How low can the lattice energy of rigid-ion Na₂BeF₄ be, over all crystal structures?

Ions are modelled as classical hard spheres with central point charges: Na⁺ of radius 1 Å, Be²⁺ of radius 0.35 Å and F⁻ of radius 1.35 Å. Two ions that don't overlap have the energy Z_i Z_j/r, with r in Å, so the unit is e²/(4πε₀ Å), about 14.4 eV. The radii only define a model, which needn't reproduce a real compound. Bound E₀, the infimum of the Ewald energy per formula unit over all periodic arrangements with the composition Na₂BeF₄, at any density and with any cell.

Bounds are rounded outwards (lower ones down, upper ones up), and the separate crystals' energies up. Gaps come from the printed bounds, as does the final percentage saved, which is rounded up.

Onsager spreads each charge over its ion's surface. By Newton's theorem no pair energy changes, and the total with the self-energies Z²/(2R) is a nonnegative field energy. So E₀ ≥ −(2/1 + 4/0.35 + 4/1.35)/2 ≈ −(2 + 11.4286 + 2.963)/2 ≥ −8.20. Shells of like sign may overlap, since that only lowers their repulsion. So the cations' shells can grow by δ if the anions' shrink by δ. The best δ solves 2/(1 + δ)² + 4/(0.35 + δ)² = 4/(1.35 − δ)², and δ = 0.53 gives E₀ ≥ −(2/1.53 + 4/0.88 + 4/0.82)/2 ≈ −(1.3072 + 4.5455 + 4.878)/2 ≥ −5.37.

The contact distances are Na–Na 2, Na–Be 1.35, Na–F 2.35, Be–Be 0.7, Be–F 1.7, F–F 2.7, and the radius ratios are 0.74 and 0.26. Each structure type (or its antitype) below has its free parameters tuned within a range and is shrunk until ions touch. Only the nearest shells are listed.
type | F around Na | F around Be | touching, to 0.5% | volume (Å³) | E, at most
spinel | 6 at 2.35, 6 at 3.78 | 4 at 1.71, 12 at 3.65 | Na–F, Be–F | 87.4 | −4.092
K₂NiF₄ (c/a = 3.06) | 1 at 2.35, 4 at 2.49 | 6 at 1.91, 16 at 4.27 | Na–F, F–F | 85.5 | −3.949
The first is Fd-3m (origin choice 1) with a = 8.877, Be at (0, 0, 0), Na at (5/8, 5/8, 5/8), F at (0.361, 0.361, 0.361). Separate crystals, 2 NaF (CsCl type, −0.750 each) + BeF₂ (ideal cristobalite type, −2.619), give −4.119, which is lower.
The spinel type lies 1.278 above the better smearing bound. No shells overlap in it, so all of that is field energy.

More generally, replace each pair energy by a smooth h_ij(r) that is no larger beyond contact. If the matrix of Fourier transforms ĥ_ij(k) is positive semidefinite, the sum of h over all pairs and self-pairs is a sum of squares over k, so E₀ ≥ −[2h_NaNa(0) + h_BeBe(0) + 4h_FF(0)]/2. A semidefinite program takes h_ij as a Gaussian-smoothed pair energy plus a polynomial in r² times a Gaussian, and interval arithmetic verifies it. Its dual is the relaxed optimum, a set of neighbour shells (uncertified, and counted only above 0.02 neighbours) that no crystal need have. Gaps are relative to the best lattice energy found.
method | F touching Na | F touching Be | h_NaNa(0), h_BeBe(0), h_FF(0) | lower bound | gap | seconds (per Gaussian width)
ionic radii | – | – | 1.000, 11.429, 0.741 | −8.20 | 99% | –
shifted radii | – | – | 0.654, 4.545, 1.220 | −5.37 | 30% | –
degree 3 | 3.83 | 8.53 | 0.545, 3.333, 1.211 | −4.634 | 13% | 0.3
degree 7 | 3.35 | 7.71 | 0.529, 3.239, 1.176 | −4.501 | 9.3% | 0.7
degree 15 | 3.36 | 7.62 | 0.5288, 3.2328, 1.1717 | −4.489 | 9.0% | 1.6
degree 23 | 3.36 | 7.62 | 0.5287, 3.2326, 1.1716 | −4.489 | 9.0% | 3.0
So −4.489 ≤ E₀ ≤ −4.119.

nearest shells | relaxed optimum | spinel type
Na around Na | 6.1 at 4.07, 3.24 at 6.17 | 6 at 3.14, 12 at 5.44
Be around Na | 2.34 at 3.44, 5.44 at 5.49 | 6 at 3.68, 8 at 5.77
F around Na | 3.36 at 2.35, 6.63 at 4.00 | 6 at 2.35, 6 at 3.78
Be around Be | 9.6 at 2.82, 3.27 at 3.40 | 4 at 3.84, 12 at 6.28
F around Be | 7.62 at 1.70, 23.7 at 3.32 | 4 at 1.71, 12 at 3.65
F around F | 12.6 at 2.70, 11.6 at 4.15 | 3 at 2.79, 6 at 3.15
Without the hard cores between like charges, the bound falls to −4.799, and the optimum has F–F pairs at 2.14.

So forming Na₂BeF₄ from the separate crystals above can save at most 9.0% of their lattice energy.